Is the CCSD density matrix that of any state? Nitric acid (HNO₃) with N–O2 at 2.4 Å, (6e, 5o)

The model geometry is planar Cs, with these bond lengths in Å: N–O1 1.38; N–O2 1.19; N–O3 1.20; O1–H 0.97. Angles: O2–N–O1 114°, O3–N–O1 116°, H–O1–N 104°. Dihedral: O2–N–O1–H 180°. From there N–O2 is set to 2.4 Å, the pieces moving rigidly. H is the Coulomb Hamiltonian of 6 electrons in the 5 natural orbitals of a ¹A′ CASSCF/cc-pVDZ solution, with 13 inner orbitals (12 a′, 1 a″) kept full. This finite model is defined by its integrals in double precision, and its lower bounds say nothing about the continuum.

Orbitals (Cs labels; main atomic weights):
1 (a′): mixed; N 2s 44%, N 2p 22%, O3 2s 18%
2 (a″): π(N–O3); O3 2p 61%, N 2p 36%
3 (a″): O2 2pπ
4 (a′): O2 2p
5 (a″): π*(N–O3); N 2p 56%, O3 2p 39%

The determinant Φ with occupations |22200⟩ lies at −279.3257 hartree. E is H's lowest singlet eigenvalue, in millihartree (mEh) from there, and −E will be called the correlation energy. Which positivity conditions do the CCSD moments break, and does that take the CCSD energy below E?

Energy bounds are rounded outwards (lower ones down, upper ones up), and the Hartree–Fock, MP2, CCSD and CCSD(T) energies towards E. The bounds' gaps, and the percentages that follow, come from the printed numbers.

⟨H⟩ is linear in the one- and two-electron density matrices (the moments), so its minimum under conditions that every state obeys is a lower bound, here certified in interval arithmetic. The minimizing moments are called the optimum. With annihilators a, occupations n = a†a and their total N, ⟨B†B⟩ ≥ 0 for any linear combination B of monomials aa (D), a†a† (Q) or a†a (G). For aaa (T1) or a†aa (T2), the three-electron terms cancel in ⟨B†B + BB†⟩ ≥ 0. The moments are spin-invariant, and obey the sum rules ⟨X(N − 6)⟩ = ⟨XS_z⟩ = 0 for X = 1 or a†a.

Full CI (28 ¹A′ functions) gives a state Ψ with the leading weights |22200⟩ 0.630, |22020⟩ 0.316, |20202⟩ 0.034, |20022⟩ 0.016, |02202⟩ 0.0019, |02022⟩ 0.00099. Ψ proves E ≤ −78.419 and is numerically exact, so a lower bound's gap to that is its own slack. MP2, CCSD (iterated from the CISD amplitudes) and CCSD(T) are floating-point values for the same H, on the restricted Hartree–Fock solution that Φ relaxes to. Its HOMO–LUMO gap is 0.62 hartree. In mEh from Φ, it lies at −0.349, MP2 at −29.920, CCSD at −78.486 and CCSD(T) at −78.580.

The CCSD moments are symmetrized matrix elements between its left (Λ) and right states. They obey the sum rules and give its energy, but since the two states differ, squares need not be positive. Like the optima, they are uncertified. In this selection, n with no arrow counts both spins.
rounded mean of | Ψ | CCSD | DQG+T1+T2 | DQG
n₁ | 1.994 | 1.994 | 1.994 | 1.992
n₂ | 1.899 | 1.899 | 1.899 | 1.898
n₃ | 1.333 | 1.330 | 1.333 | 1.332
n₄ | 0.668 | 0.670 | 0.668 | 0.669
n₅ | 0.106 | 0.107 | 0.106 | 0.109
a†₄↑a†₄↓a₃↓a₃↑ | −0.471 | −0.472 | −0.471 | −0.467
a†₅↑a†₅↓a₂↓a₂↑ | −0.218 | −0.219 | −0.218 | −0.218
a†₅↑a†₅↓a₁↓a₁↑ | −0.052 | −0.052 | −0.052 | −0.057

An eigenvalue is the least value of a condition's mean square over B with coefficients of norm 1. For the CCSD moments:
condition | eigenvalue | its operator B
D | −0.00004 | 1.00 a₅↑a₄↑ + …
Q | −0.00032 | 0.52 a†₂↑a†₃↓ − 0.52 a†₂↓a†₃↑ − 0.49 a†₂↑a†₂↓ − 0.36 a†₃↑a†₃↓ − 0.26 a†₄↑a†₄↓ + …
G | −0.00060 | 0.50 a†₂↑a₅↑ + 0.50 a†₂↓a₅↓ + 0.47 a†₁↑a₄↑ + 0.47 a†₁↓a₄↓ − 0.12 a†₃↑a₅↑ + …
T1 | −0.00054 | 0.67 a₅↓a₅↑a₁↑ − 0.58 a₅↓a₄↑a₂↑ + 0.33 a₅↑a₄↓a₂↑ + 0.25 a₅↑a₄↑a₂↓ + 0.15 a₂↓a₂↑a₁↑ + …
T2 | −0.011 | 0.61 a†₃↓a₄↓a₄↑ − 0.45 n₄↑a₃↑ − 0.45 n₄↓a₃↑ + 0.39 n₃↓a₃↑ − 0.16 n₅↑a₃↑ + …

CCSD violates D, for example on orbitals 4 [O2 2p] and 5 [π*(N–O3)]. For B = a₅↑a₄↑, B†B = n₄↑n₅↑ has the mean 0.01744 in Ψ, but −0.00002 in CCSD.

CCSD violates Q, for example on orbitals 2 [π(N–O3)], 3 [O2 2pπ] and 5 [π*(N–O3)]. Take B₁ = a†₅↑a†₅↓, B₂ = a†₂↑a†₂↓ and B₃ = a†₂↑a†₃↓.
rounded mean of | Ψ | CCSD
B₁†B₁ = (1−n₅↑)(1−n₅↓) = 1 − n₅↑ − n₅↓ + n₅↑n₅↓ | 0.94660 | 0.94640
B₂†B₂ = (1−n₂↑)(1−n₂↓) = 1 − n₂↑ − n₂↓ + n₂↑n₂↓ | 0.05010 | 0.05048
B₃†B₃ = (1−n₂↑)(1−n₃↓) = 1 − n₂↑ − n₃↓ + n₂↑n₃↓ | 0.01641 | −0.00001
B₁†B₂ = a₅↓a₅↑a†₂↑a†₂↓ = a†₂↑a†₂↓a₅↓a₅↑ | −0.21767 | −0.21858
B₁†B₃ = a₅↓a₅↑a†₂↑a†₃↓ = a†₂↑a†₃↓a₅↓a₅↑ | −0.00353 | −0.00372
B₂†B₃ = −(1 − n₂↑)a†₃↓a₂↓ | 0.00079 | 0.00102
The last column's −0.00001 for B₃ is already impossible, and the cross terms make it worse. For B = 2B₁ + 9B₂ − 10B₃, ⟨B†B⟩ = 4×0.94640 + 81×0.05048 − 100×0.00001 − 36×0.21858 + 40×0.00372 − 180×0.00102 = −0.03020, against 1.64838 in Ψ.

CCSD violates G, for example on orbitals 1 [mixed], 2 [π(N–O3)], 4 [O2 2p] and 5 [π*(N–O3)]. Take B₁ = a†₅↓a₂↓, B₂ = a†₂↑a₅↑ and B₃ = a†₁↑a₄↑.
rounded mean of | Ψ | CCSD
B₁†B₁ = n₂↓(1−n₅↓) = n₂↓ − n₂↓n₅↓ | 0.94674 | 0.94649
B₂†B₂ = (1−n₂↑)n₅↑ = n₅↑ − n₂↑n₅↑ | 0.05022 | 0.05058
B₃†B₃ = (1−n₁↑)n₄↑ = n₄↑ − n₁↑n₄↑ | 0.00115 | 0.00012
B₁†B₂ = a†₂↓a₅↓a†₂↑a₅↑ = a†₂↑a†₂↓a₅↓a₅↑ | −0.21767 | −0.21858
B₁†B₃ = a†₂↓a₅↓a†₁↑a₄↑ = a†₁↑a†₂↓a₅↓a₄↑ | 0.00723 | 0.00668
B₂†B₃ = a†₅↑a₂↑a†₁↑a₄↑ = −a†₁↑a†₅↑a₄↑a₂↑ | −0.00169 | −0.00200
For B = 2B₁ + 9B₂ + 9B₃, the last column gives ⟨B†B⟩ = 4×0.94649 + 81×0.05058 + 81×0.00012 − 36×0.21858 + 36×0.00668 − 162×0.00200 = −0.05974, against 0.09831 in Ψ.

CCSD violates T1, for example on orbitals 1 [mixed], 2 [π(N–O3)], 4 [O2 2p] and 5 [π*(N–O3)]. Take B₁ = a₂↓a₂↑a₁↑, B₂ = a₅↓a₅↑a₁↑ and B₃ = a₅↓a₄↑a₂↑ (braces are anticommutators).
rounded mean of | Ψ | CCSD
{B₁†, B₁} = n₁↑n₂↑n₂↓ + (1−n₁↑)(1−n₂↑)(1−n₂↓) = 1 − n₁↑ − n₂↑ − n₂↓ + n₁↑n₂↑ + n₁↑n₂↓ + n₂↑n₂↓ | 0.94664 | 0.94639
{B₂†, B₂} = n₁↑n₅↑n₅↓ + (1−n₁↑)(1−n₅↑)(1−n₅↓) | 0.05014 | 0.05054
{B₃†, B₃} = n₂↑n₄↑n₅↓ + (1−n₂↑)(1−n₄↑)(1−n₅↓) | 0.00121 | 0.00015
{B₁†, B₂} = [n₁↑ + (1−n₁↑)]a†₂↑a†₂↓a₅↓a₅↑ = a†₂↑a†₂↓a₅↓a₅↑ | −0.21767 | −0.21858
{B₁†, B₃} = −[n₂↑ + (1−n₂↑)]a†₁↑a†₂↓a₅↓a₄↑ = −a†₁↑a†₂↓a₅↓a₄↑ | −0.00723 | −0.00668
{B₂†, B₃} = [n₅↓ + (1−n₅↓)]a†₁↑a†₅↑a₄↑a₂↑ = a†₁↑a†₅↑a₄↑a₂↑ | 0.00169 | 0.00200
For B = 2B₁ + 9B₂ − 9B₃, the last column gives ⟨B†B + BB†⟩ = 4×0.94639 + 81×0.05054 + 81×0.00015 − 36×0.21858 + 36×0.00668 − 162×0.00200 = −0.06095, against 0.09629 in Ψ.

CCSD violates T2, for example on orbitals 2 [π(N–O3)], 3 [O2 2pπ] and 4 [O2 2p]. Take B₁ = a†₃↓a₄↓a₄↑, B₂ = n₂↑a₃↑ and B₃ = n₄↑a₃↑, with {B₁†, B₂} = 0.
rounded mean of | Ψ | CCSD
{B₁†, B₁} = (1−n₃↓)n₄↑n₄↓ + n₃↓(1−n₄↑)(1−n₄↓) = n₃↓ − n₃↓n₄↑ − n₃↓n₄↓ + n₄↑n₄↓ | 0.9996 | 0.9997
{B₂†, B₂} = n₂↑n₃↑ + n₂↑(1−n₃↑) | 0.9497 | 0.9494
{B₃†, B₃} = n₃↑n₄↑ + (1−n₃↑)n₄↑ | 0.3338 | 0.3352
{B₁†, B₃} = a†₄↑a₄↑a₃↑a†₄↑a†₄↓a₃↓ = −a†₄↑a†₄↓a₃↓a₃↑ | 0.4713 | 0.4719
{B₂†, B₃} = n₂↑n₃↑n₄↑ + n₂↑(1−n₃↑)n₄↑ = n₂↑n₄↑ | 0.3173 | 0.3352
For B = 3B₁ + 2B₂ − 6B₃, the last column gives ⟨B†B + BB†⟩ = 9×0.9997 + 4×0.9494 + 36×0.3352 − 36×0.4719 − 24×0.3352 = −0.1711, against 0.2300 in Ψ.

The lower bounds L are:
conditions | L | gap over −E | seconds
DQ | −633.319 | 708% | 0.04
DQG | −79.319 | 1.1% | 0.06
DQG+T1 | −78.781 | 0.46% | 0.09
DQG+T1+T2 | −78.433 | 0.018% | 0.3
Each comes with an identity ⟨H⟩ − L = a sum of squares, which holds for any moments that obey the sum rules. Split by condition, the certificates found give, in mEh:
certificate | moments | D | Q | G | T1 | T2 | rounding | ⟨H⟩ − L
DQ | Ψ | 57.578 | 497.320 | – | – | – | 0.002 | 554.900
DQ | CCSD | 57.752 | 497.080 | – | – | – | 0.001 | 554.833
DQG | Ψ | 0.088 | 0.235 | 0.576 | – | – | 0.001 | 0.900
DQG | CCSD | 0.090 | 0.256 | 0.486 | – | – | 0.001 | 0.833
DQG+T1 | Ψ | 0.000 | 0.053 | 0.125 | 0.182 | – | 0.002 | 0.362
DQG+T1 | CCSD | 0.000 | 0.067 | 0.105 | 0.123 | – | 0.000 | 0.295
DQG+T1+T2 | Ψ | 0.000 | 0.001 | 0.000 | 0.000 | 0.011 | 0.002 | 0.014
DQG+T1+T2 | CCSD | 0.000 | 0.019 | 0.000 | 0.003 | −0.075 | 0.000 | −0.053

Only DQG+T1+T2 shows that CCSD is below E, and puts it at least 0.053 mEh below (about 0.068% of −E). The most negative term of the DQG+T1+T2 certificate is from T2. Only DQG+T1+T2 shows that CCSD(T) is below E, and puts it at least 0.147 mEh below (about 0.19% of −E). MP2 is at least 48.499 mEh above E (about 62% of −E).